Delsarte–Yudin and Cohn–Woo three-point bounds for 39 particles on the sphere S¹² with the Gaussian core exp(−3r²)

N = 39 classical particles lie on the unit sphere in ℝ¹³, and r is the chord between two. The energy E sums exp(−3r²) over all 741 pairs, and E₀ is its minimum.

Bounds are rounded outwards (lower ones down, upper ones up). The percentages that pairs and triples leave or close come from the printed bounds, and shares of the slack are rounded so that they add up.

With t = x·y = 1 − r²/2, a pair has f(t) = exp(6t − 6). The zonal polynomials of S¹² are P₁ = t, P₂ = (13t² − 1)/12, P₃ = (5t³ − t)/4, P₄ = (85t⁴ − 30t² + 1)/56, … By the addition theorem, each structure factor S_k = 1 + (2/39) Σ_pairs P_k(t) is a sum of squares. For h = Σ c_k P_k,
E = 760.5 c₀ − 19.5 h(1) + Σ_pairs (f − h) + 19.5 Σ_(k≥1) c_k S_k,
so E₀ ≥ 760.5 c₀ − 19.5 h(1) if h ≤ f and c₁, c₂, … ≥ 0.

Where should h touch f? The uniform moments are ⟨t^j⟩ = 0, 1/13, 0, 1/65, … If S₁ to S_m vanished, a particle's 38 partners would have Σ t^j = 39⟨t^j⟩ − 1 = −1, 2, −1, −2/5, … up to j = m. Rule m, the Gauss or Radau quadrature for these sums, puts w partners at each root t of a polynomial. As f's derivatives are nonnegative, its Hermite interpolant there is an h ≤ f. Each has c_k ≥ 0, and proves E₀ ≥ 19.5 Σ w f. The last column is the rule's own 1 + Σ w P_(m+1)(t), which no real configuration can make negative. All entries are calculated from the unrounded t and w.
m | polynomial | t (w) | f(t) | lower bound | S_(m+1)
1 | 38t + 1 | −1/38 (38) | 0.002117 | 1.56 | −2.1
2 | (t + 1)(37t − 1) | −1 (1.97), 1/37 (36.03) | 6.144×10⁻⁶, 0.002915 | 2.048 | −1.2
3 | 25t² + 12t − 1 | −0.552 (6), 0.072 (32) | 9.011×10⁻⁵, 0.003828 | 2.398 | 1.5
At m = 4, the rule has a root outside (−1, 1). Rule 3 has S₅ = 1.3, S₆ = 0.78, S₇ = 0.94, S₈ = 1.1, S₉ = 1.0, and nothing negative up to k = 16, so by duality those degrees add nothing.

For an explicit h of degree 3, round the nodes to −0.6, −0.6, 0.1, 0.1 (doubled where h is tangent). Calculated unrounded and shown to 6 decimals, f's divided differences are
order 0: 0.000068, 0.000068, 0.004517, 0.004517
order 1: 0.000406, 0.006356, 0.027099
order 2: 0.008499, 0.029634
order 3: 0.030194
h = 0.000068 + 0.000406(t + 0.6) + 0.008499(t + 0.6)² + 0.030194(t + 0.6)²(t − 0.1)
= 0.002284 + 0.017851t + 0.041712t² + 0.030194t³
= 0.005493 + 0.02389 P₁ + 0.038503 P₂ + 0.024155 P₃.
Here f − h = (t + 0.6)²(t − 0.1)² f⁽⁴⁾(ξ)/24 ≥ 0, h(1) = 0.092041 and E₀ ≥ 2.38.

Could real particles follow rule 3? Call its shells A, B. The polynomials ℓ_a = Σ ℓ_ak P_k that are 1 on shell a and 0 on the others are 0.1159 − 1.6005 P₁, 0.8841 + 1.6005 P₁. Sums of their products would be uniform averages, so a pair in shell c, at t, would carry 39 Σ ℓ_ak ℓ_bk P_k(t)/n_k − ℓ_a(1)δ_bc − ℓ_b(1)δ_ac triangles with the other sides a and b, where n_k = 1, 13 counts harmonics. The table uses the unrounded t and ℓ.
ab on c | Gram determinant | count
AA on A | −0.253 | −0.752
AB on A | 0.429 | 5.756
BB on A | 0.679 | 26.239
AA on B | 0.429 | 1.08
AB on B | 0.679 | 4.924
BB on B | 0.985 | 26.072
The count is negative for AA on A. About one particle, each of its B partners would see others at azimuthal cosines −0.561 (×4.924), 0.068 (×26.072), so (from the unrounded values) their structure factors on S¹¹ would start 0, 0, 0.18, 1.43, 1.31, 0.77.

For three distinct particles x, y, z let u = x·y, v = x·z, p = y·z − uv and q = (1 − u²)(1 − v²). The zonal polynomials of the azimuths about x become Q₀ = 1, Q₁ = p, Q₂ = (12p² − q)/11, Q₃ = (14p³ − 3pq)/11, Q₄ = (224p⁴ − 84p²q + 3q²)/143, Q₅ = (288p⁵ − 160p³q + 15pq²)/143, … Averaged over triples, M_k[i, j] = 37⟨u^i v^j Q_k⟩ + ⟨u^(i+j) (1 − u²)^k⟩ is positive semidefinite, by the same addition theorem, and the Gram determinant requires q ≥ p². A semidefinite program adds this up to total degree D, and interval arithmetic verifies its bound.
D | moments | nearest shells t (w) with w > 0.06, uncertified | lower bound | seconds
6 | 22 | −1 (0.1), −0.54 (5.9), 0.01 (8.3), 0.09 (23.8) | 2.424 | 0.09
8 | 40 | −0.67 (2.4), −0.37 (5), 0.08 (30.5), 0.51 (0.1) | 2.5131 | 0.4
10 | 66 | −0.75 (0.6), −0.52 (4.7), −0.1 (8.1), 0.11 (24.5), 0.4 (0.1) | 2.5442 | 0.8
12 | 101 | −1 (0.1), −0.53 (5.7), −0.13 (0.1), 0.0008 (17.7), 0.15 (14.4) | 2.5497 | 1.4
14 | 146 | −1 (0.1), −0.53 (5.7), 0 (17.8), 0.15 (14.4) | no gain | 4.6
16 | 203 | −1 (0.1), −0.53 (5.7), 0 (17.8), 0.15 (14.4) | no gain | 23

The best of 1000 numerical descents has, numerically, 13 kinds of site, with t from −0.681 to 0.210. Its verified energy gives 2.5497 ≤ E₀ ≤ 2.5991. Pairs alone leave 7.7% of the upper bound. Triples close 12.9% of that at D = 6, 57.2% at D = 8, 72.7% at D = 10, 75.4% at D = 12, 75.4% at D = 14 and 75.4% at D = 16, leaving 1.9%.

At D = 8 the gain over pairs (uncertified) falls to 37% without M₀, 24% without M₁ and 71% without M₂. It stays above 95% without any one of q ≥ p², M₃ and M₄. At D = 12, S₁ to S₅ are 0, 0.0055, 0.13, 1.4, 1.2 in the relaxed optimum (where 0 means under 10⁻⁴) and 3.1×10⁻⁵, 0.014, 0.11, 1.5, 1.2 in the trial. On the trial, the certificate's slack comes from penalized triangles (65%), M₂ (24%), M₀ (7%) and smaller terms (4%).